Stability against breakup of charges (+2, −1, −3, +2) of masses (5, 5, 5, 1) in a plane

Four point charges move in a continuous plane, with H = Σ pᵢ²/2mᵢ + Σᵢ<ⱼ qᵢqⱼ/rᵢⱼ and ħ = 1. Particles 1 to 4 have charges +2, −1, −3, +2 and masses 5, 5, 5, 1. E is the bottom of the spectrum, at zero total momentum. Labels such as 12 name groups of particles. Is there a bound state, and by how much?

All bounds are rounded outwards (lower ones down, upper ones up). Percentages come from the printed numbers and, except the first trial function's, are rounded down.

By the HVZ theorem the continuum starts at the lowest breakup into two fragments. A trial energy proves binding only against lower bounds on those. A fragment with no attraction counts as 0, and a pair with attraction −g/r and ν = 1/mᵢ + 1/mⱼ has −2g²/ν. Triples are bounded below by a verified local energy (Barta) or by their pairs. Upper bounds come from Gaussians or from their own breakups. Rounded outwards:
12: g = 2, ν = 0.4, energy −20
13: g = 6, ν = 0.4, energy −180
24: g = 2, ν = 1.2, energy [−6.667, −6.666]
34: g = 6, ν = 1.2, energy −60
123: [−180.272, −180.000], not shown to be below its pair 13
124: [−20.029, −20.000], not shown to be below its pair 12
134: [−189.873, −189.066], at least 5.0% below its pair 13
234: [−60.100, −60.000], not shown to be below its pair 34

The breakups are:
fragments | their charges | energy
134 + 2 | +1, −1 | [−189.873, −189.066]
13 + 24 | −1, +1 | [−186.667, −186.666]
123 + 4 | −2, +2 | [−180.272, −180.000]
12 + 34 | +1, −1 | −80
234 + 1 | −2, +2 | [−60.100, −60.000]
124 + 3 | +3, −3 | [−20.029, −20.000]
14 + 23 | +4, −4 | 0
The lowest is 134 + 2. If the lowest breakup has oppositely charged fragments, their 1/r tail binds them. Here every breakup is of that type. So the system is bound whatever a trial function gives.

A first trial function is exp(−Σ aᵢⱼrᵢⱼ²), with a₁₂ = 1.9, a₁₃ = 350, a₂₄ = 3.1, a₃₄ = 3.7 and the rest zero. Its kinetic energy is Σaν ≈ (1.9 × 0.4 + 350 × 0.4 + 3.1 × 1.2 + 3.7 × 1.2) ≈ 148.9. Each ⟨1/r⟩ is √(2π/Ω), where Ω is the pair's resistance in a network of conductances aᵢⱼ: Ω₁₂ = 0.2794, Ω₁₃ = 0.002850, Ω₁₄ = 0.2066, Ω₂₃ = 0.2796, Ω₂₄ = 0.2298, Ω₃₄ = 0.2052. The potential energy is −2 × 4.742 − 6 × 46.95 + 4 × 5.515 + 3 × 4.740 − 2 × 5.229 − 6 × 5.534 ≈ −298.6. The total, about −149.7, is 21% short of −189.873.

Sums of such Gaussians, with every aᵢⱼ locally optimized as a random search adds terms, under a growing cap on their widths, give in ball arithmetic the upper bounds U. Margins are relative, and rounded down.
Gaussians | U | margin below −189.873 | below −189.066 (no proof) | seconds
1 | −149.8 | −21.2% | −20.8% | 0.03
3 | −186.0 | −2.04% | −1.63% | 0.09
8 | −190.7 | 0.435% | 0.864% | 0.3
20 | −192.860 | 1.57% | 2.00% | 1.0
60 | −193.465 | 1.89% | 2.32% | 2.8
200 | −193.525 | 1.92% | 2.35% | 12

U first passes −189.873 with eight Gaussians. The system is bound, by at least 3.65. A separate splitting of H into triples gives E ≥ −198.39, so the binding energy is at most 9.33.

In the last trial state (⟨1/r⟩ is rounded so as to raise the energy, and ⟨r⟩ is uncertified):
pairs | qᵢqⱼ | ⟨1/r⟩ | ⟨r⟩ | ⟨r⟩ of the pair alone
12 | −2 | 5.3860 | 0.292 | 0.100
13 | −6 | 59.273 | 0.0340 | 0.0333
14 | +4 | 8.2853 | 0.225 | –
23 | +3 | 5.1447 | 0.293 | –
24 | −2 | 6.8011 | 0.280 | 0.300
34 | −6 | 9.2688 | 0.223 | 0.100